How a potential on C8 polarizes the rest of p-quinone methide

p-Quinone methide, C₇H₆O, is the planar ring C(O)–CH–CH–C(CH₂)–CH–CH, numbered 1 to 6 in that order, with O7 on C1 and C8 on C4. The ring atoms lie on a circle in the yz plane, with z pointing from its centre to C1 and numbers increasing from +z towards +y, and outside bonds are radial (120° angles within substituents). Its bonds, and their symmetric copies, are C1–C2 = 1.48, C2–C3 = 1.36, C3–C4 = 1.46, C1–O7 = 1.23, C4–C8 = 1.36 and C–H = 1.09 Å. Ĥ is the Coulomb Hamiltonian of 8 π electrons (48 more are frozen) in 8 orbitals: π₁² π₂² π₃² π₄² of Hartree–Fock (RHF) in cc-pVDZ, and the 4 virtual π combinations closest to the STO-3G space. Its rounded integrals define a finite-basis problem, not the continuum one. Energies are in Eh, with totals counted from E(RHF) = −343.420 Eh. The Fock levels are π₁ −0.551 (29% on C1), π₂ −0.477 (29% on C4), π₃ −0.381, π₄ −0.328 (31% on C8), π₅ 0.109 (29% on C8), π₆ 0.250, π₇ 0.301 (30% on C1) and π₈ 0.452. Percentages are uncertified weights of orbitals on atoms and, below, of vectors in excitations i → a of the RHF determinant (only the largest are listed).

ψ is the lowest of 924 ¹A₁ states (in C₂v), with energy E₀. Let O_b be the number of π electrons on atom b, in Löwdin-orthogonalized projections of the valence STO-3G functions. Adding −εO_a to Ĥ, where a is C8, changes ⟨O_b⟩ by εR_b to first order. Bound R_b, first when b is C2. Bounds are rounded outwards. Widths are taken from the printed bounds; other table entries, intermediate steps and diagnostics use unrounded values.

As an exception, the self-response's ratio to the uncoupled one comes from the printed numbers. Its range is rounded outwards.

R_b = 2⟨f|K⁻¹|g⟩, where K = Ĥ − E₀, and f and g are the parts of O_aψ and O_bψ orthogonal to ψ. An untimed diagonalization, then verified, supplies ψ and the gap in K ⪰ Δ for each symmetry in which f has a part:
symmetry | states | lowest state | Δ | f consists of | ‖f‖ | ‖g‖ | ⟨f, g⟩
¹A₁ | 923 | 28% π₄² → π₅² | 0.281 | 31% π₄ → π₅ and 22% π₄ → π₇ | 0.5554 | 0.4083 | −0.0192

For any x and y, with residuals r = f − Kx and s = g − Ky, J = ⟨f, y⟩ + ⟨x, s⟩ is off by ⟨r|K⁻¹|s⟩. As ‖2K⁻¹ − 1/Δ‖ ≤ 1/Δ, R_b lies in 2J + (⟨r, s⟩ ± ‖r‖‖s‖)/Δ (Barnsley–Robinson). With x = y = 0 this is (−0.01921 ± 0.5554×0.4083)/0.281 ≈ [−0.88, 0.74]. Taking x = f/ω, with f's mean excitation energy ω = 0.452, and y likewise, gives −0.1392 + (−0.002002 ± 0.1365×0.08603)/0.281 ≈ [−0.189, −0.104]. Later rows make J stationary in larger spaces: the span of O_cψ over all atoms c, or excitations of the determinant. Widths are relative to the uncertified R_b = −0.151.
x and y | dimension | ms | 2J | centre shift | ± | R_b | relative width | R_a
x = y = 0 | 0 | 7 | 0 | −0.068 | 0.807 | [−0.88, 0.74] | 1070% | [0.00, 2.20]
x ∝ f, y ∝ g | 1 | 10 | −0.1392 | −0.0071 | 0.0418 | [−0.189, −0.104] | 56% | [1.36, 1.50]
span of all O_cψ | 5 | 8 | −0.1569 | 0.005 | 0.0171 | [−0.170, −0.134] | 24% | [1.424, 1.471]
singles | 10 | 21 | −0.115 | −0.05 | 0.456 | [−0.63, 0.30] | 616% | [1.09, 2.41]
up to doubles | 86 | 23 | −0.117 | −0.05 | 0.421 | [−0.59, 0.26] | 563% | [1.14, 2.35]
up to triples | 298 | 17 | −0.1496 | −0.0042 | 0.0499 | [−0.204, −0.103] | 67% | [1.42, 1.57]
up to quadruples | 624 | 33 | −0.1508 | −0.0015 | 0.0346 | [−0.187, −0.117] | 46% | [1.432, 1.526]
up to quintuples | 836 | 40 | −0.15133 | 4×10⁻⁶ | 0.00111 | [−0.1525, −0.1502] | 1.5% | [1.4449, 1.4478]

2J is no bound off the diagonal: it is too high in the row 'x ∝ f, y ∝ g' and too low in 'span of all O_cψ'. The 5 vectors made from the correlated ψ give an interval 24 times narrower than the 86 excitations of the determinant.

For all atoms, beside the uncertified sum over uncoupled RHF orbitals:
b | bonds from C8 | ⟨f, g⟩ | uncoupled | x ∝ f, y ∝ g | span of all O_cψ | up to quintuples | first of all the trial spaces to fix the sign
C8 | 0 | 0.3084 | 1.779 | [1.36, 1.50] | [1.424, 1.471] | [1.4449, 1.4478] | x ∝ f, y ∝ g
C4 | 1 | −0.2527 | −1.201 | [−1.06, −0.94] | [−1.022, −0.978] | [−1.0000, −0.9971] | x ∝ f, y ∝ g
C3, C5 | 2 | −0.0022 | 0.019 | [−0.046, 0.041] | [−0.019, 0.018] | [−0.0019, 0.0005] | never
C2, C6 | 3 | −0.0192 | −0.219 | [−0.189, −0.104] | [−0.170, −0.134] | [−0.1525, −0.1502] | x ∝ f, y ∝ g
C1 | 4 | 0.0006 | −0.038 | [−0.07, 0.07] | [−0.033, 0.041] | [0.0002, 0.0046] | up to quintuples
O7 | 5 | −0.0134 | −0.139 | [−0.21, −0.04] | [−0.181, −0.110] | [−0.1489, −0.1433] | x ∝ f, y ∝ g

The uncoupled estimate has the wrong sign at C1. By the best bounds on R_a, the self-response is 0.81 to 0.82 times the uncoupled one.